Gap at charge neutrality of a Dirac cone in a hexagonal superlattice with plane group p3

In the infinite plane, H = σ·p + U + mσz with p = −i∇ and

U = −0.05 C₂ − 0.1 C₃
m = 0.1 − 0.2 C₁
C₁ = sin x − sin y − sin(x − y)
C₂ = sin(2x − y) − sin(x − 2y) − sin(x + y)
C₃ = sin 2x − sin 2y − sin(2x − 2y)

The coordinates are the phases of the reciprocal basis vectors b₁ and b₂, the second anticlockwise of the first, and energies are in units of ħ|b₁| times the cone's velocity. Reciprocal vectors G = (h, j) have integer entries, and |G|² = h² + hj + j². Number the bands in order as …, −1, 1, …, continuing from the bare cones. Bound Δ = min E₁(k) − max E₋₁(k).

Bounds, including those on ‖W‖ and |k| below, are rounded outwards (lower ones down, upper ones up). Percentages and bounds on Δ come from the printed numbers.

Subdivision bounds the two entries of W = U + mσz: −0.4 ≤ 0.1 − 0.2 C₁ − 0.05 C₂ − 0.1 C₃ ≤ 0.6 and −0.88 ≤ −0.1 + 0.2 C₁ − 0.05 C₂ − 0.1 C₃ ≤ 0.68. So ‖W‖ ≤ 0.88.

H has no lowest level, so a truncated matrix A gives no bound by itself. In the window |E| < 0.58, and for |k| ≤ 0.578, an omitted wave keeps a margin d = |G| − 0.578 − 0.88 − 0.58. If every d is positive, the omitted block of H − E has an inverse between ±1/d, even while W is being switched on. So by the Schur complement, with N states kept, bands −1 and 1 lie between levels N/2 and N/2 + 1 of A − R and the same levels of A + R, where R = Σ W|p⟩⟨p|W/d over the omitted states. A bound counts only if it falls inside the window. Where a coarse search puts the edges:

states | least d | E₋₁ at Γ, in A | certified | E₁ at Γ, in A | certified
14 | (√3 − 0.578) − 1.46 ≈ −0.31 | −0.0895 | no bound | 0.0889 | no bound
38 | (√7 − 0.578) − 1.46 ≈ 0.61 | −0.0895 | [−0.0902, −0.0889] | 0.0881 | [0.0875, 0.0887]
86 | (√13 − 0.578) − 1.46 ≈ 1.57 | −0.08950 | [−0.08953, −0.08948] | 0.08806 | [0.08804, 0.08808]

In A, E₁ is too high with 14 states. The lattice's symmetries, with the spin turned to match, leave 1/3 of the zone, a polygon with corners Γ = (0, 0), M′ = (1/2, −1/2), M = (0, 1/2), K′ = (2/3, −1/3) and K = (1/3, 1/3).

k | bare cones | E₋₁ | E₁
Γ | 0, 0 | [−0.090, −0.089] | [0.088, 0.089]
M′ | −0.50, 0.50 | [−0.411, −0.410] | [0.407, 0.408]
K | −0.58, 0.58 | [−0.502, −0.501] | [0.436, 0.437]
K′ | −0.58, 0.58 | [−0.439, −0.438] | [0.481, 0.482]

A is affine in k. On a triangle, the top Ritz value of A + R in the centre's states up to band −1 is convex, and so greatest at a corner. Six triangles give E₋₁ ≤ −0.029:

corners | top Ritz value there
Γ, M, (1/6, 1/6) | −0.029, −0.399, −0.269
Γ, (1/3, −1/6), K | −0.029, −0.218, −0.449
Γ, M′, (1/3, −1/6) | −0.029, −0.398, −0.267
(1/6, 1/6), M, K | −0.276, −0.387, −0.486
(1/3, −1/6), M′, K′ | −0.274, −0.387, −0.424
(1/3, −1/6), K′, K | −0.257, −0.395, −0.387

For E₁, add to A − R a large multiple of the projector on the centre's states up to band −1. By its rank, the least eigenvalue is still at most the level that bounds E₁. That is concave, and so least at a corner. Six triangles give E₁ ≥ 0.027:

corners | least eigenvalue there
Γ, M, (1/6, 1/6) | 0.027, 0.395, 0.265
Γ, (1/3, −1/6), K | 0.027, 0.217, 0.389
Γ, M′, (1/3, −1/6) | 0.027, 0.396, 0.267
(1/6, 1/6), M, K | 0.272, 0.384, 0.422
(1/3, −1/6), M′, K′ | 0.274, 0.384, 0.467
(1/3, −1/6), K′, K | 0.257, 0.436, 0.341

Conversely, E₋₁ ≥ −0.089522 at Γ and E₁ ≤ 0.088079 there too, so Δ ≤ 0.177601. The slack is the distance to that, as a share of its size. Now bisect the worst cell repeatedly, each half keeping its parent's bound if that is better.

triangles | max E₋₁ ≤ | min E₁ ≥ | Δ ≥ | slack | time
6 + 6 | −0.029 | 0.027 | 0.056 | 68% | 0.1 s
24 + 24 | −0.0847 | 0.0833 | 0.1680 | 5.4% | 0.6 s
100 + 100 | −0.089485 | 0.088040 | 0.177525 | 0.043% | 2.4 s

So 0.177525 ≤ Δ ≤ 0.177601. Discarding the cells whose bounds rule them out puts the maximum within 0.0091 of Γ and the minimum within 0.0091 of Γ, up to symmetry.